CH₃ torsion in 3-acetylpyrrole: the A–E splitting

The CH₃ group of 3-acetylpyrrole (SMILES CC(=O)c1cc[nH]c1), with the dihedral O–C–C–C(also bonded to H and N) near 0°, turns about its C–C bond. In cm⁻¹, on 2π-periodic functions,

H = −5.31 d²/dφ² + V, V = 372(1 − cos 3φ)/2 − 7(1 − cos 6φ)/2.

V was fitted to MP2/def2-TZVP energies along a relaxed scan, and F = 5.31 comes from the reduced moment of inertia; the rounded numbers define H.

H mixes the waves exp(imφ) only within a class of m modulo 3. Let E_A and E_E be the lowest levels for m ≡ 0 and m ≡ 1, and bound δ = E_E − E_A. All claims are about this model, not about experiment.

Bounds, including derived ones, are rounded outwards (lower ones down, upper ones up). Widths, ratios and the difference of two Ritz values come from the printed numbers.

With c = cos 3φ, V = 179 − 186c + 7c² ≥ 0. The positive function exp(bc) has local energy Hψ/ψ = V + 47.79(bc − b²(1 − c²)). At b = 1.2 that is 110.1824 − 128.652c + 75.8176c², least at c = 0.848, so by Barta's inequality both levels are at least 55.60.

In plane waves the diagonal is 5.31m² + 182.5, and m is coupled to m ± 3 by −93 and to m ± 6 by 1.75. For E_E keep the 5 waves m = −5, −2, 1, 4, 7, whose diagonal entries are 315.25, 203.74, 187.81, 267.46, 442.69. The lowest eigenvector of this block is about (0.213, 0.592, 0.692, 0.346, 0.081), and gives E_E ≤ 62.54.

Since V ≥ 0 and E_E ≤ 62.6, on the omitted waves H − E_E is at least the diagonal matrix 5.31m² − 62.6, which is 277.24 at m = −8, 468.4 at m = 10, 579.91 at m = −11 and 834.79 at m = 13, and larger beyond. Eliminating them (a Schur complement) therefore takes at most Σₘ H_am H_mb/(5.31m² − 62.6) from the block, as a matrix in a and b. The corners lose 93²/277.24 + 1.75²/579.91 = 31.202 at m = −5 and 93²/468.4 + 1.75²/834.79 = 18.469 at m = 7; the off-diagonal entries beside them lose −0.587 and −0.347, and the diagonal loses 0.0110 at m = −2 and 0.00654 at m = 4. With 60.97 subtracted from its diagonal, the lowered block has the positive pivots 223.1, 104.5, 45.33, 21.93, 1.0. So E_E ≥ 60.97.

Keeping more waves of least |m| in each class gives:

waves | E_A | E_E | δ | width/final δ | time
1 | ≤ 182.5 | ≤ 187.9 | no bound | – | 2 ms
3 | [40, 74] | [−2, 77] | [−76, 37] | 7600 | 7 ms
5 | [61.318, 62.142] | [60.97, 62.54] | [−1.2, 1.3] | 170 | 20 ms
7 | [61.5962, 61.6063] | [61.607, 61.633] | [0.000, 0.037] | 2.5 | 30 ms
9 | [61.598266, 61.598311] | [61.61311, 61.61327] | [0.01479, 0.01501] | 0.015 | 50 ms
11 | [61.59827225, 61.59827233] | [61.61313609, 61.61313644] | [0.01486376, 0.01486419] | 2.9×10⁻⁵ | 80 ms

With 1 wave the omitted floor, 47.79 at |m| = 3, is not above the rounded upper bound 182.5, so E_A has no Schur bound. Barta's bound misses E_A by 6.0, or 400 times δ, and the Schur bound overtakes it with 5 waves. The two levels' brackets separate with 7 waves. The difference of two Ritz values is no bound: with 5 waves it is 0.40. For 3-acetylpyrrole the splitting is 445.60 to 445.62 MHz, 0.00280 of the free rotor's value 5.31 cm⁻¹.

Changing one thing at a time:

change | waves | E_A | δ | lower end/0.01486376
CD₃ (F = 2.7) | 15 | [44.480, 44.481] | [0.0001521, 0.0001522] | 0.0102
CT₃ (F = 1.83) | 17 | [36.809, 36.810] | [5.049×10⁻⁶, 5.050×10⁻⁶] | 0.000340
cos 6φ term dropped | 13 | [63.514, 63.515] | [0.0139138, 0.0139139] | 0.936
coefficient 372 lowered to 320 | 11 | [56.633, 56.634] | [0.02961, 0.02962] | 1.99
coefficient 372 raised to 430 | 13 | [66.724, 66.725] | [0.007206, 0.007207] | 0.485

Without the term in cos 6φ H is Mathieu's operator with q = 372/47.79 ≈ 7.78406. The deep-well formula 286.74·√(2/π)·q^(3/4)·exp(−4√q) gives 0.01517, which is 1.09 times the certified 0.0139138.

Gaps and ratios use the printed bounds unless stated. Intermediate decimals and uncertified values are each rounded from full precision. The final splitting is the row with 11 waves.